Casimir bounds for spins 1 on a triangular prism with all its sides capped

All 9 sites have spin s = 1. H = Σ J Sᵢ·Sⱼ over 21 bonds:
J = 2 on 1–2, 1–3, 1–7, 1–9, 2–3, 2–7, 2–8, 3–8, 3–9, 4–5, 4–6, 4–7, 4–9, 5–6, 5–7, 5–8, 6–8, 6–9
J = −1 on 1–4, 2–5, 3–6
Bound E₀, the lowest of its 19,683 energies, by splitting H into solvable pieces.

Bounds are rounded outwards (lower ones down, upper ones up). Gaps, the slack and its shares come from the printed numbers.

If H is a sum of pieces, E₀ is at least the sum of their lowest eigenvalues. S(A) sums the spins on the sites A, so S(A)² = Σ s(s+1) + 2Σ Sᵢ·Sⱼ. Two such spins of sizes a and b, coupled to c (written a ⊗ b → c), have S(A)·S(B) = [c(c+1) − a(a+1) − b(b+1)]/2. Images are under the 12 symmetries generated by (2 3)(5 6)(7 9), (1 2)(4 5)(8 9) and (1 4)(2 5)(3 6).

Minimizing each bond, E₀ ≥ −18×2×1×(1 + 1) − 3×1×1 = −75. That would need S₁·S(2,3,7,9) = −4×2 = −8, below its minimum −5.

A star is a site with some of its neighbours. A linear program shares the couplings among stars:
  S₁·S(2,3,7,9) ≥ −1×(4 + 1) = −5 [6 images]
  S₇·S(1,2,4,5) ≥ −1×(4 + 1) = −5; likewise S₈·S(2,3,5,6) and S₉·S(1,3,4,6)
  −S₁·S₄ ≥ −1×1 = −1; likewise S₂·S₅ and S₃·S₆
Pairs in several pieces get their full J: 2×1 = 2 on 1–2, 1–7 (and pairs equivalent by symmetry). So E₀ ≥ −6×5 − 3×5 − 3×1 = −48. No weights do better: ⟨Sᵢ·Sⱼ⟩ = −1.25 on 1–2, 1–3, 1–7, 1–9, 2–3, 2–7, 2–8, 3–8, 3–9, 4–5, 4–6, 4–7, 4–9, 5–6, 5–7, 5–8, 6–8, 6–9; 1 on 1–4, 2–5, 3–6 obeys all such inequalities at this energy. But it makes S(1,2,3)² = 6 + 2×(−3×1.25) = −1.5, below its minimum 0.

Adding triangles:
  S(1,2,7)² ≥ 0; likewise S(1,3,9)², S(2,3,8)², S(4,5,7)², S(4,6,9)² and S(5,6,8)²
  −S₁·S₄ ≥ −1×1 = −1; likewise S₂·S₅ and S₃·S₆
Subtract the squares' s(s+1) terms, 18×2 = 36. So E₀ ≥ −3×1 − 36 = −39. Bicliques such as S(1,5)·S(2,4,7) gain nothing.

S(A)², S(B)² and S(A)·S(B) commute, so mixed pieces are solvable too, bonded or not:
  (44/35) S(7,8,9)·S(1…6) + (24/35) S(7,8,9)² + (4/7) S(1…6)² is least at 3 ⊗ 3 → 0: (44/35)×(−12) + (24/35)×12 + (4/7)×12 = 0
  −(4/7) S₁·S(4,5,6,8) + (1/7) S(4,5,6,8)² is least at 1 ⊗ 2 → 3: −(4/7)×2 + (1/7)×6 = −2/7 [6 images]
  −(32/35) S₇·S(3,6,8,9) + (8/35) S(3,6,8,9)² is least at 1 ⊗ 2 → 3: −(32/35)×2 + (8/35)×6 = −16/35 [3 images]
  −(51/35) S₁·S₄ ≥ −(51/35)×1×1 = −51/35; likewise S₂·S₅ and S₃·S₆
  −(2/35) S₁·S₈ ≥ −(2/35)×1×1 = −2/35; likewise S₂·S₉, S₃·S₇, S₄·S₈, S₅·S₉ and S₆·S₇
Pairs in several pieces get their full J: 8/7 + 3×2/7 = 2 on 1–2; 8/7 + 16/35 − 2×4/7 − 51/35 = −1 on 1–4; 8/7 − 2×4/7 = 0 on 1–5; 44/35 + 16/35 + 2/7 = 2 on 1–7; 44/35 + 2/7 − 2/35 − 4/7 − 32/35 = 0 on 1–8; 48/35 + 16/35 − 2×32/35 = 0 on 7–8 (and pairs equivalent by symmetry). Subtract the squares' s(s+1) terms, (408/35)×2 = 816/35. So E₀ ≥ −6×2/7 − 3×16/35 − 3×51/35 − 6×2/35 − 816/35 = −1089/35.

Any state's mean energy bounds E₀ from above. A collinear state with 2, 3, 5, 6 down frustrates 1–7, 1–9, 2–3, 4–7, 4–9, 5–6 and gives −12×2 − 3×1 + 6×2 = −15. In a coupled state Sᵢ acts as gᵢS(A) (projection theorem), with g = 1 at first. Joining A to B adds the energy K times the product S(A)·S(B), where K = Σ J gᵢgⱼ over the bonds between them:
  Align S(1,4,8) to 3: g = 1/3, inner bonds −1×1 = −1.
  Align S(2,5,9) to 3: g = 1/3, inner bonds −1×1 = −1.
  Align S(3,6,7) to 3: g = 1/3, inner bonds −1×1 = −1.
  S(2,5,9) with S(3,6,7), 3 ⊗ 3 → 3: product (12 − 12 − 12)/2 = −6, K = 6×2×(1/3)×(1/3) = 4/3, energy −8; g scales by 1/2 and 1/2.
  S(1,4,8) with S(2,3,5,6,7,9), 3 ⊗ 3 → 0: product (0 − 12 − 12)/2 = −12, K = 12×2×(1/6)×(1/3) = 4/3, energy −16.
So E₀ ≤ −3×1 − 8 − 16 = −27, with S = 0.

method | certified E₀ | relative gap to −28.856
21 bonds | ≥ −75.000 | 160%
+ 189 stars | ≥ −48.000 | 66%
+ 14 triangles | ≥ −39.000 | 35%
+ 30 bicliques | ≥ −39.000 | 35%
19 pieces as above | ≥ −31.115 | 7.8%
SDP, ⟨O†O⟩ ≥ 0 for O linear in the spins (6 moments, <0.1 s) | ≥ −42.001 | 46%
SDP, O quadratic (80 moments, <0.1 s) | ≥ −30.006 | 4.0%
collinear | ≤ −15.000 | 48%
coupled | ≤ −27.000 | 6.4%
diagonalization (blocks ≤ 750, 0.3 s) | −28.857 to −28.856 | 0

Uncertified ⟨Sᵢ·Sⱼ⟩, averaged over images, in the ground state (coupled state in brackets): −0.619 (−0.667) on 1–2, 0.938 (1.000) on 1–4, −0.776 (−0.667) on 1–7. The last split's slack, −28.856 + 31.115 = 2.259, divides among its pieces by how far their means in that state (from unrounded correlations) exceed their minima:
piece | mean | minimum | share with images
−(4/7) S₁·S(4,5,6,8) + (1/7) S(4,5,6,8)² | −0.074 | −2/7 | 56%
−(32/35) S₇·S(3,6,8,9) + (8/35) S(3,6,8,9)² | −0.25 | −16/35 | 28%
−(51/35) S₁·S₄ | −1.367 | −51/35 | 12%
−(2/35) S₁·S₈ | −0.042 | −2/35 | 4%
(44/35) S(7,8,9)·S(1…6) + (24/35) S(7,8,9)² + (4/7) S(1…6)² | 0 | 0 | 0%

Diagonalization finds S = 0 for the ground state. It puts other total spins, led by 1, above −27.593, so at least 1.263 higher.